Which excitation classes a density-matrix bound needs: singlet thioformaldehyde (H₂CS), (8e, 7o)

The model geometry, chosen for the singlet, is planar C2v, with these bond lengths in Å: C–S 1.61; each C–H 1.10. Angle: H1–C–H2 115°. H is the Coulomb Hamiltonian of 8 electrons in the 7 natural orbitals of a ¹A₁ CASSCF/cc-pVDZ solution, with 8 inner orbitals (5 a₁, 1 b₁, 2 b₂) kept full. This finite model is defined by its integrals in double precision, and its lower bounds say nothing about the continuum.

Orbitals (C2v labels; main atomic weights):
1 (a₁): on S; S 3p 47%, S 3s 39%
2 (a₁): σ(C–H); H 1s 42%, C 2s 34%
3 (b₂): σ(C–H); C 2p 55%, H 1s 44%
4 (b₁): π(C–S); S 3p 57%, C 2p 42%
5 (b₁): π*(C–S); C 2p 56%, S 3p 43%
6 (a₁): σ*(C–H); H 1s 55%, C 2s 30%
7 (b₂): σ*(C–H); H 1s 52%, C 2p 38%

The determinant Φ with occupations |2222000⟩ lies at −436.5267 hartree. E is H's lowest singlet eigenvalue, in millihartree (mEh) from there, and −E will be called the correlation energy. If operators are sorted by whether each index is filled or empty in Φ, which classes tighten the lower bound?

Energy bounds are rounded outwards (lower ones down, upper ones up). The gaps and percentages that follow come from the printed numbers.

⟨H⟩ is linear in the one- and two-electron density matrices (the moments), so its minimum under conditions that every state obeys is a lower bound, here certified in interval arithmetic. The minimizing moments are called the optimum. With annihilators a, occupations n = a†a and their total N, ⟨B†B⟩ ≥ 0 for any linear combination B of monomials aa (D), a†a† (Q) or a†a (G). For aaa (T1) or a†aa (T2), the three-electron terms cancel in ⟨B†B + BB†⟩ ≥ 0. The moments are spin-invariant, and obey the sum rules ⟨X(N − 8)⟩ = ⟨XS_z⟩ = 0 for X = 1 or a†a.

Full CI (142 ¹A₁ functions) gives a state Ψ with the leading weights |2222000⟩ 0.928, |2220200⟩ 0.047, |2112011⟩ 0.0072, |2202002⟩ 0.0038, |2022020⟩ 0.0030, |2121110⟩ 0.0027 and occupations 1.996, 1.981, 1.978, 1.899, 0.105, 0.022, 0.019. Ψ proves E ≤ −72.8019 and is numerically exact, so a lower bound's gap to that is its own slack. DQG gives E ≥ −78.43 in 0.3 s, a gap of 5.6281 mEh, or 7.7% of the correlation energy.

Write o for an annihilator on the filled orbitals 1, 2, 3 and 4, and v for one on the empty 5, 6 and 7. The column Φ has ⟨B†B⟩, or ⟨B†B + BB†⟩, in Φ for a monomial B on distinct spin orbitals. Moments are uncertified. Barring one class of monomials from the B of DQG gives:
class | monomials | Φ | E ≥ without it | factor on the gap
oo (D) | C(8,2) = 28 | 1 | −80.29 | ×1.33
ov (D) | 8×6 = 48 | 0 | −78.92 | ×1.09
vv (D) | C(6,2) = 15 | 0 | −80.40 | ×1.35
o†o† (Q) | C(8,2) = 28 | 0 | −83.87 | ×1.97
o†v† (Q) | 8×6 = 48 | 0 | −80.04 | ×1.29
v†v† (Q) | C(6,2) = 15 | 1 | −83.22 | ×1.85
o†o (G) | 8×8 = 64 | 0 | −87.41 | ×2.60
o†v (G) | 8×6 = 48 | 0 | −216.8 | ×25.6
v†o (G) | 6×8 = 48 | 1 | −216.4 | ×25.5
v†v (G) | 6×6 = 36 | 0 | −87.14 | ×2.55

Without vv, the optimum violates D, for example on orbitals 4 [π(C–S)], 5 [π*(C–S)] and 6 [σ*(C–H)]. Take B₁ = a₄↓a₄↑, B₂ = a₅↓a₅↑ and B₃ = a₆↓a₆↑.
rounded mean of | Ψ | optimum
B₁†B₁ = n₄↑n₄↓ | 0.947 | 0.945
B₂†B₂ = n₅↑n₅↓ | 0.050 | 0.055
B₃†B₃ = n₆↑n₆↓ | 0.005 | 0.004
B₁†B₂ = a†₄↑a†₄↓a₅↓a₅↑ | −0.213 | −0.220
B₁†B₃ = a†₄↑a†₄↓a₆↓a₆↑ | −0.004 | −0.015
B₂†B₃ = a†₅↑a†₅↓a₆↓a₆↑ | 0.002 | −0.010
For B = B₁ + 3B₂ + 3B₃, the last column gives ⟨B†B⟩ = 0.945 + 9×0.055 + 9×0.004 − 6×0.220 − 6×0.015 − 18×0.010 = −0.114, against 0.176 in Ψ.

Without o†o†, the optimum violates Q, for example on orbitals 1 [on S], 4 [π(C–S)] and 5 [π*(C–S)]. Take B₁ = a†₅↑a†₅↓, B₂ = a†₄↑a†₄↓ and B₃ = a†₁↑a†₁↓.
rounded mean of | Ψ | optimum
B₁†B₁ = (1−n₅↑)(1−n₅↓) = 1 − n₅↑ − n₅↓ + n₅↑n₅↓ | 0.945 | 0.935
B₂†B₂ = (1−n₄↑)(1−n₄↓) = 1 − n₄↑ − n₄↓ + n₄↑n₄↓ | 0.048 | 0.049
B₃†B₃ = (1−n₁↑)(1−n₁↓) = 1 − n₁↑ − n₁↓ + n₁↑n₁↓ | 0.002 | 0.002
B₁†B₂ = a₅↓a₅↑a†₄↑a†₄↓ = a†₄↑a†₄↓a₅↓a₅↑ | −0.213 | −0.222
B₁†B₃ = a₅↓a₅↑a†₁↑a†₁↓ = a†₁↑a†₁↓a₅↓a₅↑ | −0.039 | −0.062
B₂†B₃ = a₄↓a₄↑a†₁↑a†₁↓ = a†₁↑a†₁↓a₄↓a₄↑ | 0.009 | −0.012
For B = B₁ + 3B₂ + 3B₃, the last column gives ⟨B†B⟩ = 0.935 + 9×0.049 + 9×0.002 − 6×0.222 − 6×0.062 − 18×0.012 = −0.526, against 0.045 in Ψ.

Without o†v, the optimum violates G, for example on orbitals 2 [σ(C–H)], 4 [π(C–S)], 5 [π*(C–S)] and 6 [σ*(C–H)]. Take B₁ = a†₅↑a₄↑, B₂ = a†₄↓a₅↓ and B₃ = a†₂↑a₆↑.
rounded mean of | Ψ | optimum
B₁†B₁ = n₄↑(1−n₅↑) = n₄↑ − n₄↑n₅↑ | 0.947 | 0.941
B₂†B₂ = (1−n₄↓)n₅↓ = n₅↓ − n₄↓n₅↓ | 0.050 | 0.057
B₃†B₃ = (1−n₂↑)n₆↑ = n₆↑ − n₂↑n₆↑ | 0.007 | 0.046
B₁†B₂ = a†₄↑a₅↑a†₄↓a₅↓ = a†₄↑a†₄↓a₅↓a₅↑ | −0.213 | −0.229
B₁†B₃ = a†₄↑a₅↑a†₂↑a₆↑ = −a†₂↑a†₄↑a₆↑a₅↑ | 0.006 | 0.206
B₂†B₃ = a†₅↓a₄↓a†₂↑a₆↑ = −a†₂↑a†₅↓a₆↑a₄↓ | −0.002 | 0.002
For B = B₁ + 2B₂ − 2B₃, the last column gives ⟨B†B⟩ = 0.941 + 4×0.057 + 4×0.046 − 4×0.229 − 4×0.206 − 8×0.002 = −0.403, against 0.315 in Ψ.

Now add one three-index class to DQG. An eigenvalue is the least value of a condition's mean square over B with coefficients of norm 1, here at the DQG optimum (– if above −10⁻⁵).
class | monomials | Φ | eigenvalue | E ≥ | gap closed
ooo (T1) | C(8,3) = 56 | 1 | – | −78.43 | 0%
oov (T1) | C(8,2)×6 = 168 | 0 | −0.0029 | −75.82 | 46%
ovv (T1) | 8×C(6,2) = 120 | 0 | −0.0034 | −77.14 | 23%
vvv (T1) | C(6,3) = 20 | 1 | – | −78.43 | 0%
o†oo (T2) | 8×C(8,2) = 224 | 0 | −0.0013 | −78.35 | 1.4%
o†ov (T2) | 8×8×6 = 384 | 0 | −0.0035 | −76.00 | 43%
o†vv (T2) | 8×C(6,2) = 120 | 1 | – | −78.43 | 0%
v†oo (T2) | 6×C(8,2) = 168 | 1 | – | −78.43 | 0%
v†ov (T2) | 6×8×6 = 288 | 0 | −0.0037 | −76.68 | 31%
v†vv (T2) | 6×C(6,2) = 90 | 0 | −0.00019 | −78.42 | 0.2%

Within oov, the DQG optimum violates T1, for example on orbitals 1 [on S], 2 [σ(C–H)], 4 [π(C–S)] and 5 [π*(C–S)]. Take B₁ = a₅↑a₁↓a₁↑, B₂ = a₅↑a₂↓a₂↑ and B₃ = a₅↑a₄↓a₄↑ (braces are anticommutators).
rounded mean of | Ψ | DQG
{B₁†, B₁} = n₁↑n₁↓n₅↑ + (1−n₁↑)(1−n₁↓)(1−n₅↑) = 1 − n₁↑ − n₁↓ − n₅↑ + n₁↑n₁↓ + n₁↑n₅↑ + n₁↓n₅↑ | 0.0509 | 0.0533
{B₂†, B₂} = n₂↑n₂↓n₅↑ + (1−n₂↑)(1−n₂↓)(1−n₅↑) | 0.0535 | 0.0524
{B₃†, B₃} = n₄↑n₄↓n₅↑ + (1−n₄↑)(1−n₄↓)(1−n₅↑) | 0.0023 | 0.0019
{B₁†, B₂} = [n₅↑ + (1−n₅↑)]a†₁↑a†₁↓a₂↓a₂↑ = a†₁↑a†₁↓a₂↓a₂↑ | 0.0010 | 0.0026
{B₁†, B₃} = [n₅↑ + (1−n₅↑)]a†₁↑a†₁↓a₄↓a₄↑ = a†₁↑a†₁↓a₄↓a₄↑ | 0.0087 | 0.0107
{B₂†, B₃} = [n₅↑ + (1−n₅↑)]a†₂↑a†₂↓a₄↓a₄↑ = a†₂↑a†₂↓a₄↓a₄↑ | 0.0050 | 0.0101
For B = B₁ + B₂ − 4B₃, the last column gives ⟨B†B + BB†⟩ = 0.0533 + 0.0524 + 16×0.0019 + 2×0.0026 − 8×0.0107 − 8×0.0101 = −0.0251, against 0.0336 in Ψ. Alone, this 3×3 block gives E ≥ −78.20, closing 4.1% of the gap.

Two classes in the same B also bring their cross terms. The best six of the 21 pairs within T1 or T2:
pair | their separate shares | E ≥ | gap closed
o†ov with v†ov | 43% and 31% | −74.546 | 69%
o†oo with v†ov | 1.4% and 31% | −74.87 | 63%
o†ov with v†vv | 43% and 0.2% | −74.96 | 62%
oov with ovv | 46% and 23% | −75.00 | 61%
o†vv with v†ov | 0% and 31% | −75.31 | 55%
o†ov with v†oo | 43% and 0% | −75.43 | 53%

Across o†ov and v†ov, the DQG optimum violates T2, for example on orbitals 2, 3 [σ(C–H)] and 7 [σ*(C–H)]. Take B₁ = a†₂↓a₇↑a₂↑, B₂ = a†₇↓a₇↑a₃↑ and B₃ = a†₃↓a₇↑a₃↑.
rounded mean of | Ψ | DQG
{B₁†, B₁} = n₂↑(1−n₂↓)n₇↑ + (1−n₂↑)n₂↓(1−n₇↑) = n₂↓ − n₂↑n₂↓ + n₂↑n₇↑ − n₂↓n₇↑ | 0.006371 | 0.004908
{B₂†, B₂} = n₃↑n₇↑(1−n₇↓) + (1−n₃↑)(1−n₇↑)n₇↓ | 0.002774 | 0.001197
{B₃†, B₃} = n₃↑(1−n₃↓)n₇↑ + (1−n₃↑)n₃↓(1−n₇↑) | 0.002774 | 0.001129
{B₁†, B₂} = [n₇↑ + (1−n₇↑)]a†₂↑a†₇↓a₃↑a₂↓ = a†₂↑a†₇↓a₃↑a₂↓ | −0.000068 | −0.000271
{B₁†, B₃} = [n₇↑ + (1−n₇↑)]a†₂↑a†₃↓a₃↑a₂↓ = a†₂↑a†₃↓a₃↑a₂↓ | −0.003383 | −0.002263
{B₂†, B₃} = −[n₃↑n₇↑ − (1−n₃↑)(1−n₇↑)]a†₃↓a₇↓ = (1 − n₃↑ − n₇↑)a†₃↓a₇↓ | 0.000000 | −0.000258
For B = 2B₁ + B₂ + 4B₃, the last column gives ⟨B†B + BB†⟩ = 4×0.004908 + 0.001197 + 16×0.001129 − 4×0.000271 − 16×0.002263 − 8×0.000258 = −0.000463, against 0.018242 in Ψ. Alone, this 3×3 block gains next to nothing.

Across o†oo and v†ov, the DQG optimum violates T2, for example on orbitals 2, 3 [σ(C–H)], 4 [π(C–S)], 5 [π*(C–S)] and 6, 7 [σ*(C–H)]. Take B₁ = a†₄↓a₃↑a₂↓, B₂ = a†₅↑a₇↑a₂↑ and B₃ = a†₅↑a₆↑a₃↑, with {B₁†, B₂} = 0.
rounded mean of | Ψ | DQG
{B₁†, B₁} = n₂↓n₃↑(1−n₄↓) + (1−n₂↓)(1−n₃↑)n₄↓ = n₄↓ + n₂↓n₃↑ − n₂↓n₄↓ − n₃↑n₄↓ | 0.0523 | 0.0525
{B₂†, B₂} = n₂↑(1−n₅↑)n₇↑ + (1−n₂↑)n₅↑(1−n₇↑) | 0.0084 | 0.0109
{B₃†, B₃} = n₃↑(1−n₅↑)n₆↑ + (1−n₃↑)n₅↑(1−n₆↑) | 0.0076 | 0.0051
{B₁†, B₃} = −[n₃↑ + (1−n₃↑)]a†₂↓a†₅↑a₆↑a₄↓ = −a†₂↓a†₅↑a₆↑a₄↓ | −0.0066 | −0.0110
{B₂†, B₃} = [(1−n₅↑) + n₅↑]a†₂↑a†₇↑a₆↑a₃↑ = a†₂↑a†₇↑a₆↑a₃↑ | −0.0067 | −0.0074
For B = B₁ + 2B₂ + 4B₃, the last column gives ⟨B†B + BB†⟩ = 0.0525 + 4×0.0109 + 16×0.0051 − 8×0.0110 − 16×0.0074 = −0.0287, against 0.0475 in Ψ. Alone, this 3×3 block gives E ≥ −78.17, closing 4.6% of the gap.

From the best pair, classes are added according to the eigenvalue that they expose at the last optimum.
added | eigenvalue | spin-adapted operators | E ≥ | gap over −E | DQG gap closed | seconds
o†ov, v†ov | −0.0038 | 252 | −74.546 | 2.4% | 69% | 0.3
v†oo | −0.00073 | 318 | −74.059 | 1.7% | 78% | 0.4
v†vv | −0.00055 | 354 | −73.277 | 0.65% | 92% | 0.4
o†oo | −0.00025 | 442 | −73.034 | 0.32% | 96% | 0.6
o†vv | −0.00010 | 490 | −72.9192 | 0.16% | 98% | 0.8
ooo, oov, ovv, vvv | not calculated | 637 | −72.9192 | 0.16% | 98% | 0.8

With 40% of the operators, o†ov and v†ov bring 70% of what all of T1 and T2 bring.